Inner projections for two electrons on a 3-sphere

Two electrons on the surface of a 3-sphere in ℝ⁴ have H = −½(∇₁² + ∇₂²) + V, with V = 1/r along the chord r, for unit radius. For a radius of 1 bohr the energy is E hartree. E is the second level of symmetry ¹P°, whose states are functions of r times z₁ + z₂.

Bounds are rounded outwards (lower ones down, upper ones up). Gaps come from the printed numbers.

Write the state as f(r) times the free state with orbital momenta 0 and 1. On f, H = 3/2 + K + V, and means ⟨…⟩ have the weight r²(4 − r²)^(3/2) on [0, 2]. Here Krᵏ = ¼k(k + 6) rᵏ − k(k + 1) rᵏ⁻², so Kr = −2/r + (7/4)r and Kr² = −6 + 4r². Its levels are 0, 4, 10, 18, … ⟨Krᵏ⟩ = 0 and ⟨r⟩ = μ = (128/35)/π ≈ 1.164105 give ⟨r⁻¹⟩ = (7/8)μ, ⟨r²⟩ = 3/2, ⟨r³⟩ = (16/9)μ, ⟨r⁴⟩ = 3 and ⟨r⁵⟩ = (128/33)μ.

Schwarz's inequality gives V ≥ |g⟩⟨g|/⟨g²/V⟩ for any g. Choosing g = (K − ε)f makes this weaker repulsion solvable: it lifts as many of K's levels above ε as the quadratic form G = ⟨fg⟩ + ⟨g²/V⟩ has negative directions. Try f = 1 − (2/3)r², with Kf = 4 − (8/3)r² and 1/V = r:
⟨f²⟩ = ⟨1 − (4/3)r² + (4/9)r⁴⟩ = 1 − 2 + 4/3 = 1/3
⟨rf²⟩ = ⟨r − (4/3)r³ + (4/9)r⁵⟩ = μ − (64/27)μ + (512/297)μ = (35/99)μ.
So G ≈ 0.41155(ε − 4)² − 0.33333(ε − 4), negative from 4.000 to 4.810. Hence E − 3/2 ≥ 4.809.

At ε = 5.104, one of two levels must be lifted:
f = 1 + 0.8342r − 1.266r²
g = −1.6684/r + 2.492 − 2.7979068r + 1.397664r²
⟨fg⟩ ≈ −0.679161
⟨g²/V⟩ ≈ 0.678851.
G ≈ −0.000310 < 0, so E − 3/2 ≥ 5.104. Bazley's projection on 2, 3, 4, 8 and 16 of K's eigenfunctions gives 4.917, 5.037, 5.077, 5.116 and 5.1273.

Building f from the first n of 1, r, r², …, with Rayleigh–Ritz in the same, encloses E − 3/2. Gaps are relative to V's shift of this level, about 1.13.
n | lower | upper | gap | time
3 | 5.104 | 5.135 | 2.7% | 10 ms
4 | 5.13112 | 5.13130 | 0.016% | 10 ms
6 | 5.131288384 | 5.131288450 | 5.8×10⁻⁶% | 20 ms
So 6.631288384 ≤ E ≤ 6.631288450.